Free energy of a mixed-spin Heisenberg cluster of six sites

Quantum spins a, d of size 1/2 and b, c, e, f of size 2 have H = ΣJ S·S′ = a·b + a·d + a·e + a·f + b·c + b·f + c·d + d·e + d·f. With ħ and Boltzmann's constant 1, bound F = −T ln Z at T = 3.

Bounds are rounded outwards (lower ones down, upper ones up), and the gaps between them come from the printed numbers.

There are 2² × 5⁴ = 2500 states. With X = S(S + 1) = 3/4 and 6, the means mₙ of Hⁿ over them are m₁ = 0, m₂ = ΣJ²XX′/3 = (6×(3/4)×6 + (3/4)² + 2×6²)/3 = 531/16 and, with three triangles, abf, ade and adf, m₃ = (2/3)ΣΠ(JX) − ΣJ³XX′/6 = (2/3)(27 + 2×27/8) − (1593/16)/6 = 189/32. Exact integer traces give the next ones as 3764937/1280, 397185/256, 7700023491/20480, 2738260623/8192.

Adding angular momenta, b·(a + c + f) ≥ −11, d·(a + c + e + f) ≥ −15/4 and a·(e + f) ≥ −5/2, so H ≥ −69/4. Parallel spins give the ceiling 57/4.

Z/2500 is the mean over the spectrum of φ(x) = exp(−(1/3)x), whose derivatives alternate in sign. A Gauss, Radau or Lobatto rule replaces the spectrum by a few weighted nodes with the same first K moments. It fixes none, one or both of those two ends as nodes, and the others are the roots of an orthogonal polynomial. By Hermite's remainder it overestimates Z if it has a node at −69/4, and otherwise underestimates it.
K = 2: Radau gives (59/588) φ(−69/4) + (529/588) φ(177/92) ≈ 31.53 + 0.47, so F ≥ −33.870.
   Radau gives (361/420) φ(−177/76) + (59/420) φ(57/4) ≈ 1.868 + 0.001, so F ≤ −25.348.
K = 3: Lobatto gives 0.049491 φ(−69/4) + 0.8606 φ(−125/252) + 0.08987 φ(57/4) ≈ 15.550 + 1.015 + 0.001, so F ≥ −31.895.
   Gauss, from the roots of 944x² − 168x − 31329, gives 0.5077 φ(−5.673) + 0.4923 φ(5.851) ≈ 3.364 + 0.070, so F ≤ −27.173.
K = 4: Radau, from the roots of x² − 3.752x − 26.31, gives 0.020466 φ(−69/4) + 0.6257 φ(−3.586) + 0.35387 φ(7.338) ≈ 6.430 + 2.068 + 0.031, so F ≥ −29.903.
   Radau, from the roots of 789840x² + 3586264x − 17533227, gives 0.33126 φ(−7.5002) + 0.62399 φ(2.9597) + 0.044750 φ(57/4) ≈ 4.036 + 0.233 + 0.0004, so F ≤ −27.826.
K = 5: Lobatto, from the roots of x² + 1.2329x − 23.839, gives 0.010864 φ(−69/4) + 0.44750 φ(−5.5377) + 0.5081 φ(4.305) + 0.03357 φ(57/4) ≈ 3.413 + 2.834 + 0.121 + 0.0003, so F ≥ −29.027.
   Gauss, from the roots of x³ − 0.4525x² − 88.55x + 9.110, gives 0.1943 φ(−9.239) + 0.6252 φ(0.1028) + 0.1805 φ(9.588) ≈ 4.226 + 0.604 + 0.007, so F ≤ −28.201.
K = 6: Radau, from the roots of x³ − 4.93049x² − 71.7471x + 126.934, gives 0.005881 φ(−69/4) + 0.29734 φ(−7.2933) + 0.5710 φ(1.645) + 0.1258 φ(10.58) ≈ 1.848 + 3.381 + 0.330 + 0.004, so F ≥ −28.621.
   Radau, from the roots of x³ + 6.2961x² − 57.906x − 140.70, gives 0.11852 φ(−10.527) + 0.53546 φ(−2.108) + 0.3229 φ(6.339) + 0.023130 φ(57/4) ≈ 3.960 + 1.081 + 0.039 + 0.0002, so F ≤ −28.348.

Twenty traces took 4 s. Gaps are relative to −T ln 2500 − F, which is 4.95 at the last row's midpoint, and some odd K are skipped.
K | F ≥ | F ≤ | gap
6 | −28.621 | −28.348 | 5.5%
7 | −28.480 | −28.401 | 1.6%
8 | −28.441 | −28.419 | 0.44%
9 | −28.4290 | −28.4239 | 0.10%
10 | −28.4264 | −28.4252 | 0.024%
12 | −28.425616 | −28.425574 | 0.00085%
14 | −28.4255877 | −28.4255865 | 2.4×10⁻⁵%
For the lower bound at K = 6, the bond-by-bond floor −87/4 gives −28.862, and the floor −14.87 from a certified diagonalization gives −28.529.

The susceptibility has χT = tr M²e^(−H/T)/Z, with M = ΣSᶻ. The same rules bound that trace, on the spectrum weighted by M², and it is divided by the opposite bound on Z. The mean of M² over all states is ΣX/3 = 17/2, that of M²H is (2/9)ΣJXX′ = 177/8, and higher powers of H give 11233/32, 1393029/640, 93069941/2560, 3114829717/10240. With K = 12:
T | F ≥ | F ≤ | χT ≥ | χT ≤
12 | −95.256 | −95.255 | 6.897 | 6.898
6 | −49.617 | −49.616 | 5.753 | 5.754
3 | −28.426 | −28.425 | 4.484 | 4.485
3/2 | −19.79 | −19.76 | 3.71 | 3.82
3/4 | −17.18 | −16.60 | 1.59 | 9.13